Weighted clusters for the spin-1/2 Heisenberg model on the stacked Union Jack lattice, J = (1, 1, 1, 1)

Spins 1/2 sit on the infinite stacked Union Jack lattice (identical layers directly above each other). Its 3D cell has two sites (A, B), and A(1,0,0) is A shifted by (1,0,0) cells. Each cell's eight bonds form four symmetry classes:
class 1, J₁ = 1: A–A(1,0,0), A–A(0,1,0) (in a layer, making sheets)
class 2, J₂ = 1: A–B, A–B(1,0,0), A–B(0,−1,0), A–B(1,−1,0) (in a layer, making sheets)
class 3, J₃ = 1: A–A(0,0,1) (between layers, making chains)
class 4, J₄ = 1: B–B(0,0,1) (between layers, making chains)
H = Σ J Sᵢ·Sⱼ counts each bond once, with ħ = 1. Bound the ground-state energy per site, e.

Bounds are rounded outwards (lower ones down, upper ones up). Unless stated otherwise, gaps and percentages come from the printed numbers.

Let c₁, c₂, c₃, c₄ be the means of ⟨S·S⟩ over each class. Then e = c₁ + 2c₂ + 0.5 c₃ + 0.5 c₄. Adding angular momenta shows 4c₂ + 2c₄ ≥ −2 on a six-arm star (B, A, A(−1,0,0), A(0,1,0), B(0,0,1), B(0,0,−1), A(−1,1,0)) and 4c₁ + 4c₂ + 2c₃ ≥ −3 on a ten-arm star. Multiplying by 0.25 and 0.25 and summing gives e ≥ −1.2500.

Any state bounds e from above. These repeat a unit along the given cell vectors, perhaps with commuting or disjoint gates on top, so that interval arithmetic can evaluate them on the infinite lattice.
optimized unit | repeated by | e ≤
eight unentangled spins | (1,1,0) (1,−1,0) (0,0,2) | −0.625 + 10⁻⁶
eight spins with 32 commuting gates exp(−iθSᶻSᶻ), one a bond, in local axes | (1,1,0) (1,−1,0) (0,0,2) | −0.7565
one 16-site cluster | (1,1,0) (1,−1,2) (1,−1,−2) | −0.7083
one 16-site cluster joined by three 4-site and two 2-site gates | (2,0,0) (0,2,0) (0,0,2) | −0.7467

For Anderson's cluster bound, spread one cell's total couplings, 2 for c₁, 4 for c₂, 1 for c₃ and 1 for c₄, over the matching terms in a cluster, to make an operator W. Averaged over its symmetry copies, ⟨W⟩ = 2e in the ground state, so e ≥ λ/2 for its lowest eigenvalue λ. The weights can be tuned, and other terms added with weights that cancel over equivalent places, since neither changes that average. These are six of 44 clusters tried with tuned weights, each the best trade-off of bound and simplicity in its size range, except IV, picked as a weaker contrast:
I, a class-4 bond with five of its ten neighbours: B, B(0,0,1), A(−1,1,0), A(−1,0,0), A(0,1,0), A, A(−1,1,1)
II, a class-2 bond with seven of its twelve neighbours: A, B, A(−1,1,0), A(−1,0,0), A(0,1,0), A(0,0,1), A(0,0,−1), B(0,0,1), B(0,0,−1)
III, B with its six neighbours and four further sites: B, A(−1,1,0), A, A(−1,0,0), A(0,1,0), B(0,0,1), B(0,0,−1), B(−1,0,0), B(0,1,0), A(−1,1,1), A(−1,1,−1)
IV, a class-4 bond with its ten neighbours: B, B(0,0,1), B(0,0,−1), B(0,0,2), A, A(−1,0,0), A(0,1,0), A(0,0,1), A(−1,1,0), A(−1,0,1), A(0,1,1), A(−1,1,1)
V, a class-2 bond with eleven of its twelve neighbours: A, B, B(1,−1,0), A(−1,0,0), A(0,1,0), B(1,0,0), B(0,−1,0), A(1,0,0), A(0,−1,0), A(0,0,1), A(0,0,−1), B(0,0,1), B(0,0,−1)
VI, a class-2 bond with its twelve neighbours and two further sites: A, B, A(−1,1,0), B(1,−1,0), A(−1,0,0), A(0,1,0), B(1,0,0), B(0,−1,0), A(1,0,0), A(0,−1,0), A(0,0,1), A(0,0,−1), B(0,0,1), B(0,0,−1), A(1,1,0), A(−1,−1,0)

The table has certified lower bounds on e, with the number of free weights in brackets. The gap is from a row's best bound to the best trial state's energy, relative to that energy's magnitude, 0.7565.
cluster | sites | bonds by class | equal weights | tuned weights | added pair terms | added four-site terms | gap | seconds
I | 7 | 4+5+1+1 | −1.2192 | −1.1008 (4) | −1.0888 (8) | −1.0833 (25) | 43% | 0.1
II | 9 | 4+6+2+2 | −1.2291 | −0.9713 (4) | −0.9652 (8) | −0.9632 (33) | 27% | 0.5
III | 11 | 4+10+2+2 | −1.1766 | −0.9395 (6) | −0.9337 (12) | −0.9263 (78) | 22% | 7
IV | 12 | 8+8+4+3 | −1.0059 | −1.0010 (1) | −0.9949 (2) | −0.9931 (9) | 31% | 1
V | 13 | 4+14+2+2 | −1.1318 | −0.9013 (8) | −0.8899 (20) | not run | 18% | 2
VI | 16 | 10+17+2+2 | −1.0982 | −0.8935 (13) | −0.8764 (37) | not run | 16% | 38
On VI, tuned weights close 60% of the gap from −1.0982 and added pair terms 5.0%. The 11 sites of III beat the 12 of IV by 0.0668.

Number the sites of VI from 1 to 16. Each row's terms share its weight evenly.
for | terms | equal weight | mean in a ground state of that W | tuned weight
c₁ | 1–5, 1–6 | 0.4 | −0.068 | 1.063
c₁ | 1–9, 1–10 | 0.4 | −0.010 | 0.76
c₁ | 3–5, 3–6 | 0.4 | −0.429 | 0.176
c₁ | 5–16, 6–15 | 0.4 | −0.301 | 0.006
c₁ | 9–15, 10–16 | 0.4 | −0.194 | −0.005
c₂ | 1–2 | 4/17 | −0.202 | 0.84
c₂ | 1–4 | 4/17 | −0.041 | 0.373
c₂ | 1–7, 1–8 | 8/17 | −0.130 | 0.777
c₂ | 2–3 | 4/17 | −0.050 | 0.307
c₂ | 2–5, 2–6 | 8/17 | −0.029 | 0.987
c₂ | 4–9, 4–10 | 8/17 | −0.444 | 0.207
c₂ | 5–8, 6–7 | 8/17 | −0.192 | 0.263
c₂ | 7–9, 8–10 | 8/17 | −0.297 | 0.219
c₂ | 7–15, 8–16 | 8/17 | −0.208 | 0.013
c₂ | 11–13, 12–14 | 8/17 | −0.425 | 0.014
c₃ | 1–11, 1–12 | 1 | −0.444 | 1
c₄ | 2–13, 2–14 | 1 | −0.470 | 1
Equal weights let c₂ be −0.444 on 4–9 but −0.029 on the equivalent 2–5. Tuning gives these two terms the weights 0.10 and 0.49, and both means become −0.169 in a mixture of the tuned W's lowest states. For total Sᶻ = 0, 1, 2, 3, 4, W's lowest levels are −1.7869, −1.7869, −1.7869, −1.7850, −1.7635, and no other sector goes below the least of them. With these rounded weights, interval Cholesky factorization proves W ≥ −1.7870, so e ≥ −0.8935.

That optimum still tells apart operators that the lattice makes equivalent. Added terms equalize the sets (a), (b) and (c) in turn, each the best of up to four tried, using 15 of the 24 further free weights.
set | added terms | mean just before its turn | weight
(a) | S·S on 2–9, 2–10 | −0.038 | 0.231
(a) | S·S on 2–15, 2–16 | −0.063 | 0.034
(a) | S·S on 3–7, 3–8 | −0.199 | −0.137
(a) | S·S on 4–5, 4–6 | −0.079 | −0.019
(a) | S·S on 4–15, 4–16 | −0.177 | −0.105
(a) | S·S on 5–7, 6–8 | −0.093 | −0.002
(a) | S·S on 7–10, 8–9 | −0.075 | −0.002
(b) | S·S on 1–3 | 0.200 | −0.053
(b) | S·S on 1–15, 1–16 | 0.190 | −0.181
(b) | S·S on 5–6 | 0.227 | 0.13
(b) | S·S on 5–10, 6–9 | 0.226 | 0.087
(b) | S·S on 9–10 | 0.228 | 0.017
(c) | S·S on 1–13, 1–14 | 0.130 | 0.008
(c) | S·S on 2–11, 2–12 | 0.117 | −0.054
(c) | S·S on 3–13, 3–14 | 0.138 | 0.017
(c) | S·S on 4–11, 4–12 | 0.134 | 0.011
(c) | S·S on 5–13, 5–14, 6–13, 6–14 | 0.104 | −0.142
(c) | S·S on 7–11, 7–12, 8–11, 8–12 | 0.138 | 0.16
The 17 earlier weights are now 1.089, 0.812, 0.141, −0.006, −0.036, 0.871, 0.407, 0.831, 0.354, 0.929, 0.176, 0.177, 0.168, 0.011, 0.076, 1, 1. With this rounding, W ≥ −1.7610, so e ≥ −0.8805, a gain of 0.013. With unrounded weights, the three steps bring 71.1%, 17.5% and 11.4% of the gain. The table's −0.8764 comes from a separate certificate, with all 37 free weights tuned to seven decimals.

The best lower bound is the table's entry for VI with added pair terms, whose certificate isn't printed. So −0.8764 ≤ e ≤ −0.7565, which is 0.1315 to 0.2514 below the unentangled state's −0.625. Diagonalizing 18 sites with periods (1,0,2) (1,−1,−2) (0,2,−1) gives an uncertified −0.7313, which the upper bound rules out for the infinite lattice.
uncertified mean | optimum of cluster VI | best trial state | difference × coefficient in e
c₁ | −0.1747 | −0.1407 | 0.0340
c₂ | −0.1627 | −0.1488 | 0.0278
c₃ | −0.3442 | −0.2952 | 0.0245
c₄ | −0.4084 | −0.3413 | 0.0336
The last column adds up to 0.1199, which is cluster VI's gap.

Retuning cluster V, without added terms, at other values of J₂ gives these bounds, beside its uncertified means:
J₂ | e ≥ | c₁ | c₂ | c₃ | c₄
0.25 | −0.7574 | −0.33 | −0.03 | −0.33 | −0.50
0.5 | −0.7818 | −0.30 | −0.07 | −0.34 | −0.49
0.75 | −0.8283 | −0.25 | −0.12 | −0.34 | −0.46
1.25 | −1.0090 | −0.03 | −0.25 | −0.32 | −0.38
1.5 | −1.1524 | 0.09 | −0.31 | −0.29 | −0.34
2 | −1.4951 | 0.20 | −0.36 | −0.22 | −0.31
Used as a trial state at another J₂, the original ground state has energy e + (2c₂)(J₂ − 1), which can't be below that row's bound. Since e ≤ −0.7565, J₂ = 2 gives c₂ ≥ (−1.4951 + 0.7565)/2 ≥ −0.370 and J₂ = 0.25 gives c₂ ≤ (−0.7574 + 0.7565)/(−1.5) ≤ 0.001.